A two-electron Si quantum dot in a magnetic field

Two electrons move in a continuous plane with ħω₀ = 5 meV of parabolic confinement and a perpendicular field of 10 T. Si is modelled by one band with m* = 0.19, dielectric constant 11.7 and |g*| = 2, taking 1 hartree = 27211.4 meV and μ_B = 0.057884 meV/T as exact. Is the ground state a singlet or a triplet?

Bounds on ε, on energies and on the fields at which levels change order are rounded outwards (lower ones down, upper ones up). Percentages come from the printed bounds.

In meV, ½ħω_c = 0.057884 × 10/0.19 = 3.04653, ħω = √(5² + 3.04653²) = 5.85503, and the effective hartree is 27211.4 × 0.19/11.7² = 37.7688. So the relative motion is p² + r²/4 + λ/r with λ = √(37.7688/5.85503) = 2.53981. If λ/r raises its lowest level of angular momentum m by ε, the energy is 5.85503(2 + m + ε) − 3.04653m, less 2 × 0.057884 × 10 = 1.1577 for the triplets of odd m. Only m ≥ 0 can win.

In the free state, Bazley gives ε ≥ min(λ/⟨r⟩, 2), and first order ε ≤ λ⟨r⟩/(2m + 1). The tangent 1/r ≥ 3/2a − r²/2a³ leaves an oscillator.
m | ⟨r⟩ | Bazley | a | tangent | first order
0 | √(π/2) | 2.000 | 1.9 | 2.0051 + 1(√0.2594 − 1), so 1.514 | 3.184
1 | (3/2)√(π/2) | 1.350 | 2.3 | 1.6564 + 2(√0.5825 − 1), so 1.182 | 1.592
2 | (15/8)√(π/2) | 1.080 | 2.7 | 1.4110 + 3(√0.7419 − 1), so 0.995 | 1.194

Now let f be that state times n powers of r. Rayleigh–Ritz gives upper bounds, and the inner projection λ/r ≥ λ|g⟩⟨g|r|g⟩⁻¹⟨g|, on the functions g = (free Hamiltonian − energy)f, gives lower ones.
m | at λ = 0 | simple bounds | n = 8
0 | 11.710 | [23.420, 30.353] | [23.73535, 23.73536]
1 | 13.361 | [21.265, 22.683] | [21.66776, 21.66777]
2 | 17.327 | [23.650, 24.318] | [23.93591, 23.93592]
The tangent at a = 3 puts m = 3 above 24.095 even with the Zeeman term, and rises by about 2.2 for each further m. So the ground state is the m = 1 triplet, with the m = 0 singlet 2.06758 to 2.06760 meV higher. The simple bounds already decide among the listed m.

The first five m have these energies at other fields, where a higher m may lie lower.
B (T) | ħω | λ | m = 0 | m = 1 | m = 2 | m = 3 | m = 4
0 | √(25 + 0²) = 5.000 | 2.748 | [20.878, 20.879] | [22.614, 22.615] | [26.081, 26.082] | [30.187, 30.188] | [34.590, 34.591]
2.5 | √(25 + 0.7616²) = 5.058 | 2.733 | [21.073, 21.074] | [21.785, 21.786] | [24.825, 24.826] | [27.932, 27.933] | [31.917, 31.918]
5 | √(25 + 1.523²) = 5.227 | 2.688 | [21.643, 21.644] | [21.382, 21.383] | [24.086, 24.087] | [26.293, 26.294] | [29.964, 29.965]
15 | √(25 + 4.570²) = 6.774 | 2.361 | [26.734, 26.735] | [23.012, 23.013] | [25.089, 25.090] | [24.490, 24.491] | [27.725, 27.726]
20 | √(25 + 6.093²) = 7.882 | 2.189 | [30.271, 30.272] | [25.011, 25.012] | [27.065, 27.066] | [25.375, 25.376] | [28.712, 28.713]
30 | √(25 + 9.140²) = 10.42 | 1.904 | [38.109, 38.110] | [30.010, 30.011] | [32.325, 32.326] | [28.767, 28.768] | [32.626, 32.627]

These selected pairs of levels provably change order:
m | n | between (T) | width/upper end | time
0 and 1 | 2 | 3.70 and 6.10 | 39% | 0.48 s
0 and 1 | 3 | 4.3160 and 4.3173 | 0.030% | 0.26 s
0 and 1 | 4 | 4.31652 and 4.31655 | 0.00069% | 0.25 s
1 and 3 | 8 | 21.93534 and 21.93535 | 4.6×10⁻⁵% | 0.27 s